Symmetry sectors of the t–J model on a trigonal bipyramid

The bonds ⟨ij⟩ are 1–2, 1–3, 1–4, 1–5, 2–3, 2–4, 2–5, 3–4, 3–5. N electrons, at most one to a site, hop with amplitude −t and interact by Σ J(Sᵢ·Sⱼ − nᵢnⱼ/4). Enclose the lowest eigenvalue E₀, and find its symmetry, for
  (a) N = 4; t = 1; J = 6
  (b) N = 4; t = 1; J = 2

The distance from E₀ to the levels of any other sector is rounded down.

(a) Label an empty site 0, and order the creation operators by site, ↑ before ↓. A symmetry relabels them, and reordering gives a sign. Take Sᶻ = 0, which every multiplet has. Split the 30 states by their signs under the site swap (1 2)(4 5), the site swap (1 2) and ↑ ↔ ↓. In a sector, the amplitudes of a few configurations fix the rest, and each row below gives Hψ at one of them.

Sector (+ + +), on ↑↓↑↓0, ↑↓0↑↓, ↑0↓↑↓: [[−18, −1, 1], [−2, −12, −2], [1, −1, −13]]. Each diagonal entry, less the sizes of the rest of its row, gives the start of a Gershgorin disc: −20, −16, −15. So no level is below −20.

Sector (+ + −), on ↑↓↑↓0, ↑0↓↑↓: [[−12, −1], [−1, −7]]. Gershgorin's discs start at −13, −8. So no level is below −13.

Sector (+ − +), on ↑↑↓↓0, ↑↑0↓↓, ↑↓↑↓0, ↑↓0↑↓, ↑0↑↓↓, ↑0↓↑↓: [[−12, 1, 12, 0, 0, −2], [2, −12, 0, 12, −2, 0], [6, 0, −6, 1, −1, −1], [0, 6, 2, −6, 0, −2], [0, −1, −2, 0, −11, 12], [−1, 0, −1, −1, 6, −5]]. Its characteristic polynomial is x⁶ + 52x⁵ + 870x⁴ + 4063x³ − 13190x² − 48978x − 32544 = (x + 1)(x + 16)(x² − 2x − 6)(x² + 37x + 339). The factor x² + 37x + 339 first vanishes at −37/2 − √13/2 ≈ −20.30 and x² − 2x − 6 first vanishes at 1 − √7 ≈ −1.65. The lowest root is −37/2 − √13/2 ≈ −20.3028.

Sector (+ − −), on ↑↑↓↓0, ↑↑0↓↓, ↑↓↑↓0, ↑0↑↓↓, ↑0↓↑↓: [[−12, 1, 0, 0, −2], [2, −12, 0, −2, 0], [0, 0, −12, −1, 1], [0, −1, −2, −11, 0], [−1, 0, 1, 0, −11]]. Gershgorin's discs start at −15, −16, −14, −14, −13. So no level is below −16.

Sector (− + +), on ↑↓↑↓0, ↑0↑↓↓, ↑0↓↑↓: [[−18, −1, 1], [−2, −13, 12], [1, 6, −7]]. Its polynomial is x³ + 38x² + 376x + 339 = (x + 1)(x² + 37x + 339). The lowest root is −37/2 − √13/2 ≈ −20.3028.

Sector (− + −), on ↑↓↑↓0, ↑↓0↑↓, ↑0↑↓↓, ↑0↓↑↓: [[−12, 1, −1, −1], [2, −12, 0, −2], [−2, 0, −13, 0], [−1, −1, 0, −13]]. Gershgorin's discs start at −15, −16, −15, −15. So no level is below −16.

Sector (− − +), on ↑↑↓↓0, ↑↓↑↓0, ↑0↓↑↓: [[−12, 12, 2], [6, −6, −1], [1, −1, −11]]. Its polynomial is x³ + 29x² + 195x = x(x² + 29x + 195). The lowest root is −29/2 − √61/2 ≈ −18.4051.

Sector (− − −), on ↑↑↓↓0, ↑↓↑↓0, ↑↓0↑↓, ↑0↓↑↓: [[−12, 0, 0, 2], [0, −12, −1, 1], [0, −2, −6, −2], [1, 1, −1, −5]]. Gershgorin's discs start at −14, −14, −10, −8. So no level is below −14.

So E₀ = −37/2 − √13/2 ≈ −20.3028, in sectors (+ − +) and (− + +). Every level of the other sectors is at least 0.30 higher. A bound from the fully symmetric sector alone would have been false.

(b) Split the 30 states by their signs under the site swap (1 2)(4 5), the site swap (1 2) and ↑ ↔ ↓.

Sector (+ + +), on ↑↓↑↓0, ↑↓0↑↓, ↑0↓↑↓: [[−6, −1, 1], [−2, −4, −2], [1, −1, −5]]. Gershgorin's discs start at −8, −8, −7. So no level is below −8.

Sector (+ + −), on ↑↓↑↓0, ↑0↓↑↓: [[−4, −1], [−1, −3]]. Gershgorin's discs start at −5, −4. So no level is below −5.

Sector (+ − +), on ↑↑↓↓0, ↑↑0↓↓, ↑↓↑↓0, ↑↓0↑↓, ↑0↑↓↓, ↑0↓↑↓: [[−4, 1, 4, 0, 0, −2], [2, −4, 0, 4, −2, 0], [2, 0, −2, 1, −1, −1], [0, 2, 2, −2, 0, −2], [0, −1, −2, 0, −3, 4], [−1, 0, −1, −1, 2, −1]]. Its polynomial is x⁶ + 16x⁵ + 66x⁴ − 77x³ − 986x² − 1794x − 936 = (x + 1)(x + 4)(x² − 2x − 6)(x² + 13x + 39). The factor x² + 13x + 39 first vanishes at −13/2 − √13/2 ≈ −8.30 and x² − 2x − 6 first vanishes at 1 − √7 ≈ −1.65. The lowest root is −13/2 − √13/2 ≈ −8.3028.

Sector (+ − −), on ↑↑↓↓0, ↑↑0↓↓, ↑↓↑↓0, ↑0↑↓↓, ↑0↓↑↓: [[−4, 1, 0, 0, −2], [2, −4, 0, −2, 0], [0, 0, −4, −1, 1], [0, −1, −2, −3, 0], [−1, 0, 1, 0, −3]]. Gershgorin's discs start at −7, −8, −6, −6, −5. So no level is below −8.

Sector (− + +), on ↑↓↑↓0, ↑0↑↓↓, ↑0↓↑↓: [[−6, −1, 1], [−2, −5, 4], [1, 2, −3]]. Its polynomial is x³ + 14x² + 52x + 39 = (x + 1)(x² + 13x + 39). The lowest root is −13/2 − √13/2 ≈ −8.3028.

Sector (− + −), on ↑↓↑↓0, ↑↓0↑↓, ↑0↑↓↓, ↑0↓↑↓: [[−4, 1, −1, −1], [2, −4, 0, −2], [−2, 0, −5, 0], [−1, −1, 0, −5]]. Gershgorin's discs start at −7, −8, −7, −7. So no level is below −8.

Sector (− − +), on ↑↑↓↓0, ↑↓↑↓0, ↑0↓↑↓: [[−4, 4, 2], [2, −2, −1], [1, −1, −3]]. Its polynomial is x³ + 9x² + 15x = x(x² + 9x + 15). The lowest root is −9/2 − √21/2 ≈ −6.7913.

Sector (− − −), on ↑↑↓↓0, ↑↓↑↓0, ↑↓0↑↓, ↑0↓↑↓: [[−4, 0, 0, 2], [0, −4, −1, 1], [0, −2, −2, −2], [1, 1, −1, −1]]. Gershgorin's discs start at −6, −6, −6, −4. So no level is below −6.

So E₀ = −13/2 − √13/2 ≈ −8.3028, in sectors (+ − +) and (− + +). Every level of the other sectors is at least 0.30 higher. A bound from the fully symmetric sector alone would have been false.